Anticommuting sets for nine Pauli strings on three qubits

Each site has a spin ½ with Pauli matrices X, Y, Z, and a string is a product of these. Enclose the lowest eigenvalue E₀ of
  (a) H = −2Z₁ − 3Z₁Z₂ − 3X₁Y₂ − X₁X₃ − Y₁Y₃ − 3Z₂Y₃ − 2X₁X₂X₃ − 3Z₁Z₂X₃ − 2Y₁Y₂X₃
  (b) H = −Z₁ − Z₁Z₂ − 2X₁Y₂ − X₁X₃ − 2Y₁Y₃ − Z₂Y₃ + X₁X₂X₃ + Z₁Z₂X₃ + Y₁Y₂X₃
  (c) H = Z₁ − Z₁Z₂ − X₁Y₂ − X₁X₃ − Y₁Y₃ − Z₂Y₃ + X₁X₂X₃ + Z₁Z₂X₃ − Y₁Y₂X₃

Bounds are rounded outwards (lower ones down, upper ones up). Percentages come from the rounded numbers as printed.

(a) Giving each term its own lowest eigenvalue, E₀ ≥ −20. These terms anticommute:
  Z₁ with X₁Y₂, X₁X₃, Y₁Y₃, X₁X₂X₃, Y₁Y₂X₃
  Z₁Z₂ with X₁X₃, Y₁Y₃
  X₁Y₂ with Y₁Y₃, Z₂Y₃, X₁X₂X₃, Y₁Y₂X₃
  X₁X₃ with Z₂Y₃, Z₁Z₂X₃, Y₁Y₂X₃
  Y₁Y₃ with Y₁Y₂X₃
  Z₂Y₃ with Z₁Z₂X₃
A sum Σ aP of mutually anticommuting strings squares to Σ a², so it is at least −√(Σ a²). Splitting the terms into such groups,
  −2Z₁ − 3X₁Y₂ − 2Y₁Y₂X₃ − Y₁Y₃ ≥ −√(4 + 9 + 4 + 1) = −3√2
  −X₁X₃ − 3Z₁Z₂X₃ − 3Z₂Y₃ ≥ −√(1 + 9 + 9) = −√19
  −3Z₁Z₂ − 2X₁X₂X₃ ≥ −5 (term by term)
and E₀ ≥ −5 − 3√2 − √19 ≥ −13.6016.

Putting a = ⟨P⟩ gives Σ⟨P⟩² ≤ 1 on any such set. These inequalities can be added with weights, even where the sets overlap. The weighted sets
  1 × {Z₁Z₂, X₁X₃}
  5 × {Z₁, X₁Y₂, X₁X₂X₃}
  5 × {Z₁, X₁Y₂, Y₁Y₃, Y₁Y₂X₃}
  5 × {Z₁Z₂, Y₁Y₃}
  8 × {X₁X₃, Z₂Y₃, Z₁Z₂X₃}
add up to 10⟨Z₁⟩² + 6⟨Z₁Z₂⟩² + 10⟨X₁Y₂⟩² + 9⟨X₁X₃⟩² + 10⟨Y₁Y₃⟩² + 8⟨Z₂Y₃⟩² + 5⟨X₁X₂X₃⟩² + 8⟨Z₁Z₂X₃⟩² + 5⟨Y₁Y₂X₃⟩² ≤ 24. By Cauchy–Schwarz, with each squared coupling divided by its coefficient in that sum,
  ⟨H⟩² ≤ 24·(4/10 + 9/6 + 9/10 + 1/9 + 1/10 + 9/8 + 4/5 + 9/8 + 4/5) = 494/3,
so E₀ ≥ −12.8323.

For an upper bound, take the state (unnormalized, with Z = 1 on ↑):
  (5 − 4i)|↑↑↑⟩ + 7|↑↑↓⟩ − |↑↓↑⟩ + (1 + i)|↑↓↓⟩ + |↓↑↑⟩ + (1 + 3i)|↓↓↑⟩ + (1 + 3i)|↓↓↓⟩ on sites 1, 2 and 3, with ⟨Z₁⟩ = 12/19, ⟨X₁Y₂⟩ = 40/57, ⟨X₁X₃⟩ = 10/57, ⟨Y₁Y₃⟩ = 4/19, ⟨Z₁Z₂⟩ = 53/57, ⟨Z₂Y₃⟩ = 29/57, ⟨X₁X₂X₃⟩ = ⟨Y₁Y₂X₃⟩ = 1/57, ⟨Z₁Z₂X₃⟩ = 46/57
This gives ⟨H⟩ = −2·(12/19) − 3·(53/57) − 3·(40/57) − 10/57 − 4/19 − 3·(29/57) − 2·(1/57) − 3·(46/57) − 2·(1/57) = −602/57 ≤ −10.5614.

Hence −12.8323 ≤ E₀ ≤ −10.5614, a gap of 22% of the trial energy's depth below the spectrum's mean (at 0). Numerically (uncertified) E₀ ≈ −10.6613, so the lower bound has 96% of the slack. In the numerical ground state the sets have Σ⟨P⟩² ≈ 0.92, 0.88, 0.92, 0.94, 0.96. Equality in the bound would need, among other things, ⟨Y₁Y₂X₃⟩ ≈ 0.75, ⟨X₁X₂X₃⟩ ≈ 0.75 and ⟨Z₂Y₃⟩ ≈ 0.70, where that state has −0.01, 0.06 and 0.54.

(b) Term by term, E₀ ≥ −11. Grouping the terms,
  −Z₁ − 2X₁Y₂ + Y₁Y₂X₃ − 2Y₁Y₃ ≥ −√(1 + 4 + 1 + 4) = −√10
  −X₁X₃ + Z₁Z₂X₃ − Z₂Y₃ ≥ −√(1 + 1 + 1) = −√3
  −Z₁Z₂ + X₁X₂X₃ ≥ −2 (term by term)
and E₀ ≥ −2 − √3 − √10 ≥ −6.8944.

The weighted sets
  3 × {Z₁, X₁Y₂, X₁X₂X₃}
  5 × {Z₁, X₁Y₂, Y₁Y₃, Y₁Y₂X₃}
  3 × {Z₁Z₂, Y₁Y₃}
  4 × {X₁X₃, Z₂Y₃, Z₁Z₂X₃}
add up to 8⟨Z₁⟩² + 3⟨Z₁Z₂⟩² + 8⟨X₁Y₂⟩² + 4⟨X₁X₃⟩² + 8⟨Y₁Y₃⟩² + 4⟨Z₂Y₃⟩² + 3⟨X₁X₂X₃⟩² + 4⟨Z₁Z₂X₃⟩² + 5⟨Y₁Y₂X₃⟩² ≤ 15. By Cauchy–Schwarz,
  ⟨H⟩² ≤ 15·(1/8 + 1/3 + 4/8 + 1/4 + 4/8 + 1/4 + 1/3 + 1/4 + 1/5) = 329/8,
so E₀ ≥ −6.4129.

For an upper bound, take the state:
  (4 + i)|↑↑↑⟩ − 7|↑↑↓⟩ + (1 + i)|↑↓↑⟩ + (4 + 2i)|↑↓↓⟩ + (−4 − i)|↓↑↑⟩ + (−1 − 2i)|↓↑↓⟩ + (2 + 3i)|↓↓↑⟩ − 4i|↓↓↓⟩ on sites 1, 2 and 3, with ⟨Z₁⟩ = 37/139, ⟨X₁Y₂⟩ = 82/139, ⟨X₁X₃⟩ = 64/139, ⟨Y₁Y₃⟩ = 104/139, ⟨Z₁Z₂⟩ = 51/139, ⟨Z₂Y₃⟩ = 48/139, ⟨X₁X₂X₃⟩ = −78/139, ⟨Y₁Y₂X₃⟩ = −6/139, ⟨Z₁Z₂X₃⟩ = −104/139
This gives ⟨H⟩ = −37/139 − 51/139 − 2·(82/139) − 64/139 − 2·(104/139) − 48/139 − 78/139 − 104/139 − 6/139 = −760/139 ≤ −5.4676.

Hence −6.4129 ≤ E₀ ≤ −5.4676, a gap of 17% of the trial energy's depth below the spectrum's mean (at 0). Numerically E₀ ≈ −5.4943, so the lower bound has 97% of the slack. In the ground state the sets have Σ⟨P⟩² ≈ 0.75, 0.97, 0.72, 0.92. Equality in the bound would need, among other things, ⟨Y₁Y₂X₃⟩ ≈ −0.47, ⟨Z₁Z₂⟩ ≈ 0.78 and ⟨X₁X₂X₃⟩ ≈ −0.78, where that state has 0.02, 0.40 and −0.60.

(c) Term by term, E₀ ≥ −9. Grouping the terms,
  Z₁ − X₁Y₂ − Y₁Y₂X₃ − Y₁Y₃ ≥ −√(1 + 1 + 1 + 1) = −2
  −X₁X₃ + Z₁Z₂X₃ − Z₂Y₃ ≥ −√(1 + 1 + 1) = −√3
  −Z₁Z₂ + X₁X₂X₃ ≥ −2 (term by term)
and E₀ ≥ −4 − √3 ≥ −5.7321.

The weighted sets
  2 × {Z₁Z₂, X₁X₃}
  5 × {Z₁, X₁Y₂, X₁X₂X₃}
  6 × {Z₁, X₁Y₂, Y₁Y₃, Y₁Y₂X₃}
  3 × {Z₁Z₂, Y₁Y₃}
  7 × {X₁X₃, Z₂Y₃, Z₁Z₂X₃}
add up to 11⟨Z₁⟩² + 5⟨Z₁Z₂⟩² + 11⟨X₁Y₂⟩² + 9⟨X₁X₃⟩² + 9⟨Y₁Y₃⟩² + 7⟨Z₂Y₃⟩² + 5⟨X₁X₂X₃⟩² + 7⟨Z₁Z₂X₃⟩² + 6⟨Y₁Y₂X₃⟩² ≤ 23. By Cauchy–Schwarz,
  ⟨H⟩² ≤ 23·(1/11 + 1/5 + 1/11 + 1/9 + 1/9 + 1/7 + 1/5 + 1/7 + 1/6) = 200261/6930,
so E₀ ≥ −5.3757.

For an upper bound, take the state:
  (3 + i)|↑↑↑⟩ + (−5 + i)|↑↑↓⟩ + 2|↑↓↓⟩ − 2|↓↑↑⟩ + (−1 − i)|↓↑↓⟩ + 7|↓↓↑⟩ + (−4 − 5i)|↓↓↓⟩ on sites 1, 2 and 3, with ⟨Z₁⟩ = −7/17, ⟨X₁Y₂⟩ = 6/17, ⟨X₁X₃⟩ = 5/17, ⟨Y₁Y₃⟩ = 7/17, ⟨Z₁Z₂⟩ = 29/34, ⟨Z₂Y₃⟩ = 45/68, ⟨X₁X₂X₃⟩ = −14/17, ⟨Y₁Y₂X₃⟩ = 12/17, ⟨Z₁Z₂X₃⟩ = −11/17
This gives ⟨H⟩ = −7/17 − 29/34 − 6/17 − 5/17 − 7/17 − 45/68 − 14/17 − 11/17 − 12/17 = −351/68 ≤ −5.1617.

Hence −5.3757 ≤ E₀ ≤ −5.1617, a gap of 4.1% of the trial energy's depth below the spectrum's mean (at 0). Numerically E₀ ≈ −5.2062, so the lower bound has 79% of the slack. In the ground state the sets have Σ⟨P⟩² ≈ 0.84, 0.99, 0.96, 0.91, 0.96. Equality in the bound would need, among other things, ⟨X₁X₃⟩ ≈ 0.48, ⟨X₁Y₂⟩ ≈ 0.39 and ⟨Y₁Y₃⟩ ≈ 0.48, where that state has 0.34, 0.34 and 0.43.